A stack of four layers of electrons and holes

Fermions with the Coulomb interaction fill parallel planes, each with density 1/(πr_s²) and a neutralizing background in that plane, with no tunnelling. In Hartree units, we bound the ground-state energy per particle, ε, for d = 20, 40 and 80.

Layer | Height z | Charge | r_s | Flavours | Principal masses
1 | 0 | −1 | 30 | 1 | 1, 4
2 | d | 1 | 40 | 2 | 2, 10
3 | 3d | 1 | 40 | 1 | 1, 4
4 | 5d | −1 | 60 | 1 | 1

Bounds on ε are rounded outwards (lower ones down, upper ones up). Gaps and the trial's gain come from the printed numbers.

A layer with ν flavours has kinetic energy at least t = 1/(ν m r_s²), and its Fermi sea has the exchange energy −8/(3π√ν r_s), with m the masses' geometric mean and exchange reduced by the ellipse. From above, each layer is independently a sea, a polarized sea or a crystal (a polarized determinant of Gaussians on a triangular lattice). Let x be its share of the particles.

Layer | Share x | t | Exchange | Best state | Kinetic | Potential
1 | 16/38 | 0.000556 | −0.0275 | crystal | 0.00228 | −0.03470
2 | 9/38 | 0.0000699 | −0.0144 | crystal | 0.000983 | −0.02666
3 | 9/38 | 0.000312 | −0.0206 | crystal | 0.00149 | −0.02627
4 | 4/38 | 0.000278 | −0.0141 | crystal | 0.00106 | −0.01751
So Σxt = 0.00035 and ε ≤ −0.0273.

From below (Onsager, Lieb–Narnhofer), smear each charge of layer i, and its background, over a ball of radius Rᵢ, and let zᵢⱼ be the layers' distances. By Newton's theorem that can only lower repulsion, and leaves attraction alone if Rᵢ + Rⱼ ≤ zᵢⱼ. The smeared energy is positive, once the self-energies 3x/(5R) are added. A sheet's potential is −2πn|z|, so unsmearing the backgrounds costs xᵢ⟨|zᵢⱼ + h − h′| − zᵢⱼ⟩/r_s,j² for each ordered pair of layers, h and h′ being heights in their balls. Within a layer that's 18xR/(35r_s²). For hollow shells 3/5 and 18/35 become 1/2 and 2/3.

d = 20 | 1 | 2 | 3 | 4
R | 11.2 | 8.8 | 22.8 | 17.2
R/r_s | 0.37 | 0.22 | 0.57 | 0.29
self-energy | 0.02256 | 0.01615 | 0.00623 | 0.00367
own background | 0.00269 | 0.00067 | 0.00174 | 0.00026
Opposite charges about touch for 1–2 (11.2 + 8.8 ≤ 20) and 3–4 (22.8 + 17.2 ≤ 40). No two layers' balls overlap. So ε ≥ 0.00035 − 0.04861 − 0.00536, which certifies −0.0537.

d = 40 | 1 | 2 | 3 | 4
R | 21.2 | 18.8 | 38.2 | 41.8
R/r_s | 0.71 | 0.47 | 0.96 | 0.70
self-energy | 0.01192 | 0.00756 | 0.00372 | 0.00151
own background | 0.00510 | 0.00143 | 0.00291 | 0.00063
Opposite charges about touch for 1–2 (21.2 + 18.8 ≤ 40) and 3–4 (38.2 + 41.8 ≤ 80). No two layers' balls overlap. So ε ≥ 0.00035 − 0.02471 − 0.01007, which certifies −0.0345.

d = 80 | 1 | 2 | 3 | 4
R | 32 | 43 | 43 | 65
R/r_s | 1.1 | 1.1 | 1.1 | 1.1
self-energy | 0.00789 | 0.00330 | 0.00330 | 0.00097
own background | 0.00770 | 0.00327 | 0.00327 | 0.00098
No two layers' balls overlap. So ε ≥ 0.00035 − 0.01546 − 0.01522, which certifies −0.0304.

ε ≥ | d = 20 | d = 40 | d = 80
equal shells | −0.0550 (R = 10) | −0.0353 (R = 20) | −0.0322 (R = 31)
unequal shells | −0.0471 | −0.0332 | −0.0316
unequal balls | −0.0537 | −0.0345 | −0.0304
best gap/0.0277, the trial's gain over Σxt | 71% | 21% | 11%